The order of the low levels of BeHe₂⁶⁺ (isosceles triangle with apex angle 90°, R = 0.6 bohr)

Two electrons move in the continuum around fixed nuclei: He(1) and He(2) are each a distance R from Be, at an angle of 90°, where R = 0.6. In atomic units Ĥ = h₁ + h₂ + 1/r₁₂, with h = −∇²/2 − 2/r_He(1) − 4/r_Be − 2/r_He(2). Energies omit the nuclear repulsion, 2·8/0.6 + 4/0.8485 ≈ 31.381. The point group is C2v, with He(1) at (0, 0.42, −0.21), Be at (0, 0, 0.21) and He(2) at (0, −0.42, −0.21). Levels are numbered 1¹A₁, 2¹A₁, … in each sector. How much of their order can be proved?

Bounds are rounded outwards (lower ones down, upper ones up). Gaps come from the printed numbers.

The states of h below −2.5 are counted by the eigenvalues above 1 of its Birman–Schwinger kernel. Expanding that in 1518 Sturmians, with a bound on the rest, shows that eigenvalue number 15 is at most 0.916, so there are only 14: 7×a₁ + 3×b₂ + 3×b₁ + a₂. Gaussian orbitals |i⟩ approximate those, and 5×a₁ + 3×b₂ + a₂ + 2×b₁ more allow for correlation. Bounds on their residuals prove h ≥ Σ eᵢ|i⟩⟨i| − 2.5(1 − P), where P projects on all 25. These are the main ones used below, with their radius about the centre of charge, their mean inverse distance from each kind of centre (which shows where they sit) and their e:

orbital | √⟨r²⟩ | ⟨1/r_He(1)⟩ | ⟨1/r_Be⟩ | e
1a₁ | 0.432 | 1.84 | 3.95 | −14.886
1b₂ | 0.751 | 1.97 | 1.56 | −7.894
2a₁ | 0.739 | 1.76 | 1.96 | −7.799
1b₁ | 0.884 | 1.23 | 1.44 | −6.245
3a₁ | 1.2 | 0.96 | 1.34 | −5.311
4a₁ | 1.4 | 1.01 | 0.90 | −3.784
2b₂ | 1.3 | 0.97 | 0.96 | −3.759

Without repulsion a configuration has its bare energy, the sum of its e. A state with an electron outside P is only known to lie above −14.886 − 2.5 = −17.386, a ceiling on every bound from these orbitals. Bazley's projection restores part of the repulsion: by Cauchy–Schwarz, 1/r₁₂ is at least the operator that is (Q r₁₂ Q)⁻¹ on a set Q of configurations and 0 elsewhere, so that replacement lowers every level. Here Q holds all 625 products, and the true Ĥ in the same space gives upper bounds (11 s). Each gap is relative to the level's distance below the one-electron ion at −14.885.

level | leading configuration (uncertified) | its bare energy | lower | upper | gap
1¹A₁ | (1a₁)² 98% | −14.886 − 14.886 = −29.772 | −27.532 | −27.360 | 1.4%
1³B₂ | 1a₁ 1b₂ over 99% | −14.886 − 7.894 = −22.780 | −21.510 | −21.487 | 0.35%
1³A₁ | 1a₁ 2a₁ over 99% | −14.886 − 7.799 = −22.685 | −21.416 | −21.390 | 0.40%
1¹B₂ | 1a₁ 1b₂ 98% | −14.886 − 7.894 = −22.780 | −21.200 | −21.112 | 1.4%
2¹A₁ | 1a₁ 2a₁ 97% | −14.886 − 7.799 = −22.685 | −21.009 | −20.883 | 2.1%
1³B₁ | 1a₁ 1b₁ 99% | −14.886 − 6.245 = −21.131 | −19.955 | −19.930 | 0.50%
1¹B₁ | 1a₁ 1b₁ 97% | −14.886 − 6.245 = −21.131 | −19.775 | −19.708 | 1.4%
2³A₁ | 1a₁ 3a₁ 98% | −14.886 − 5.311 = −20.197 | −19.225 | −19.207 | 0.42%
3¹A₁ | 1a₁ 3a₁ 96% | −14.886 − 5.311 = −20.197 | −19.082 | −19.017 | 1.6%
3³A₁ | 1a₁ 4a₁ 96% | −14.886 − 3.784 = −18.670 | −17.877 | −17.832 | 1.5%
4¹A₁ | 1a₁ 4a₁ 98% | −14.886 − 3.784 = −18.670 | −17.844 | −17.775 | 2.4%
2³B₂ | 1a₁ 2b₂ 97% | −14.886 − 3.759 = −18.645 | −17.805 | −17.749 | 2.0%
2¹B₂ | 1a₁ 2b₂ 96% | −14.886 − 3.759 = −18.645 | −17.793 | −17.728 | 2.3%

The same calculation puts every other level at −17.619 or above, so exactly 7·1 + 6·3 = 25 states lie lower, counting each level's spin and spatial degeneracy. The proved order is 1¹A₁ < 1³B₂ < 1³A₁ < 1¹B₂ < 2¹A₁ < 1³B₁ < 1¹B₁ < 2³A₁ < 3¹A₁ < {3³A₁, 4¹A₁, 2³B₂, 2¹B₂}, with chains of overlapping enclosures in braces. Within braces, 3³A₁ lies below 2³B₂ and 2¹B₂. Repulsion puts 1³A₁ below 1¹B₂, although 1a₁ 2a₁ starts 0.095 above 1a₁ 1b₂.

Separate Temple–Lehmann bounds with correlated Gaussians narrow 1¹A₁ to [−27.3693225, −27.3693090], 1³B₂ to [−21.4900623, −21.4899711], 1³A₁ to [−21.393266, −21.393018], 2¹A₁ to [−20.89788, −20.89741] and 3¹A₁ to [−19.0301, −19.0290].

Where one configuration makes up at least half of both a triplet and a singlet of the same symmetry, the best of these enclosures test Hund's rule. The means are those of the pure configuration in each spin:

configuration | levels | ⟨r₁₂⟩ | ⟨1/r₁₂⟩ | singlet − triplet | lower level
1a₁ 1b₂ | 1³B₂, 1¹B₂ | 0.881, 0.739 | 1.32, 1.76 | [0.2899711, 0.3780623] | triplet
1a₁ 2a₁ | 1³A₁, 2¹A₁ | 0.879, 0.738 | 1.32, 1.90 | [0.495138, 0.495856] | triplet
1a₁ 1b₁ | 1³B₁, 1¹B₁ | 0.953, 0.856 | 1.24, 1.52 | [0.155, 0.247] | triplet
1a₁ 3a₁ | 2³A₁, 3¹A₁ | 1.15, 1.12 | 1.02, 1.26 | [0.1769, 0.1960] | triplet
1a₁ 4a₁ | 3³A₁, 4¹A₁ | 1.39, 1.39 | 0.861, 0.917 | [−0.012, 0.102] | undecided
1a₁ 2b₂ | 2³B₂, 2¹B₂ | 1.29, 1.28 | 0.920, 0.965 | [−0.044, 0.077] | undecided